12 + 12 unequal charges on the sphere S² with the inverse-cube repulsion 1/r³

24 classical particles lie on the unit sphere in ℝ³: 12 of kind A with charge q = 1 and 12 of kind B with charge q = 3. A pair at chord distance r has the energy qq′ times 1/r³. Enclose the lowest total energy E₀.

Bounds are rounded outwards (lower ones down, upper ones up). Unless stated otherwise, gaps come from the printed bounds.

With t = x·y = 1 − r²/2, two unit charges have f(t) = 1/(2 − 2t)^(3/2). The zonal polynomials of S² are P₁ = t, P₂ = (3t² − 1)/2, P₃ = (5t³ − 3t)/2, P₄ = (35t⁴ − 30t² + 3)/8, … By the addition theorem, Σ_ij z_i z_j P_k(t_ij) ≥ 0 for any weights z.

First take z = q. Then any h = Σ c_k P_k ≤ f with c₁, c₂, … ≥ 0 gives E₀ ≥ [2304c₀ − 120h(1)]/2, as Σq = 48 and Σq² = 120. That is the Delsarte–Yudin problem for M = 96/5 ≈ 19.2 equal particles. If their low multipoles vanished, a particle's partners would have Σ t^j = M⟨t^j⟩ − 1, with the uniform average ⟨t^j⟩, that is −1, 5.4, −1, 2.84, −1, 1.7429, … The best h of degree m touches f at the nodes t of their Gauss or Radau rule, with weights w, and proves 60 Σ w f. The table uses the unrounded t and w.
m | t (w) | f(t) | lower bound
1 | −0.055 (18.2) | 0.3263 | 356
2 | −1 (4.5), 0.256 (13.7) | 0.1250, 0.5507 | 486
3 | −0.608 (8.92), 0.476 (9.28) | 0.1734, 0.9327 | 612
4 | −1 (1.94), −0.351 (9.03), 0.569 (7.23) | 0.1250, 0.2251, 1.251 | 679.0
5 | −0.803 (4.66), −0.117 (7.71), 0.626 (5.83) | 0.1460, 0.2995, 1.547 | 720.1
6 | −1 (0.91), −0.668 (5.07), −0.022 (6.84), 0.642 (5.38) | 0.1250, 0.1641, 0.3421, 1.654 | 730.6

A single h touches f at the same t for all pairs, whatever their charges. Instead give pairs of the kinds a and b their own h_ab = c_ab + Σ G_k[a, b] P_k ≤ f. If the matrices G_k are positive semidefinite, each multipole term T_k = ½ Σ_ij q_i q_j G_k[a_i, a_j] P_k(t_ij) is nonnegative, and E is a constant plus Σ_pairs qq′(f − h_ab) + Σ T_k. A certificate of degree 4, checked in interval arithmetic, is
h_AA = 0.9079 + 1.997 P₁ + 1.977 P₂ + 1.551 P₃ + 0.788 P₄
h_AB = 0.8759 + 1.69 P₁ + 1.541 P₂ + 1.043 P₃ + 0.441 P₄
h_BB = 0.8139 + 1.431 P₁ + 1.202 P₂ + 0.707 P₃ + 0.247 P₄
The G_k pass an exact positivity test, with determinants 0.0016, 0.0017, 0.0087, 0.00016. The constant is qq′c_ab for each pair, less ½q² Σ_k G_k[a, a] for each particle:
E₀ ≥ 66 × 0.9079 + 432 × 0.8759 + 594 × 0.8139 − 6 × 6.313 − 54 × 3.587 = 690.1908.

Semidefinite programs give the best certificates. The middle columns are the dual optimum's nearest shell with at least 0.05 partners, as t (partners), and are uncertified.
degree | A around A | A around B | B around B | lower bound | seconds
1 | 0.008 (11) | −0.034 (12) | −0.077 (11) | 356 | 0.08
2 | 0.342 (7.45) | 0.285 (9.34) | 0.224 (8.17) | 488 | 0.1
4 | 0.686 (5.24) | 0.611 (4.22) | 0.52 (4.72) | 690.8 | 0.2
6 | 0.797 (2.65) | 0.703 (3.21) | 0.579 (3.59) | 763.4 | 0.2
8 | 0.816 (1.01) | 0.719 (3.82) | 0.576 (2.96) | 772.00 | 0.3
13 | 0.804 (0.8) | 0.722 (3.9) | 0.602 (2.39) | 775.13 | 0.6
22 | 0.804 (0.8) | 0.722 (3.9) | 0.602 (2.39) | 775.17 | 1.3

The best of 800 numerical descents (point group C2) has its nearest pairs in these ranges (up to four in a row).
pairs | t (partners) | energy of all such pairs
A around A | 0.81 to 0.77 (1.67), 0.3 to 0.23 (2), 0.07 to 0.004 (2), −0.32 to −0.53 (3.67) | 56.26
A around B | 0.75 to 0.7 (3.33), 0.32 to 0.08 (3), −0.08 to −0.13 (1.33), −0.41 to −0.66 (2.67) | 382.20
B around B | 0.63 to 0.61 (2.67), 0.22 to 0.17 (0.67), 0.1 to 0.05 (2.33), −0.23 to −0.25 (1.33) | 338.67
So 775.17 ≤ E₀ ≤ 777.13. Relative to the upper bound, the gap is 6.0% with a single h of degree 6, and with matrices 54% at degree 1, 37% at 2, 11% at 4, 1.8% at 6, 0.66% at 8, 0.26% at 13 and 0.25% at 22.

From unrounded values, the last gap comes from T₃ (26%), f − h on AB pairs (16%), f − h on BB pairs (14%), f − h on AA pairs (9%) and other terms, each no larger (35% in all). In the degree-22 certificate, the top eigenvectors of G₁, G₂, …, times the charges, weight a B 2.24, 2.03, 1.77, 1.48, 1.14, 0.75, 0.27, −0.36 times as much as an A, against the charge ratio 3.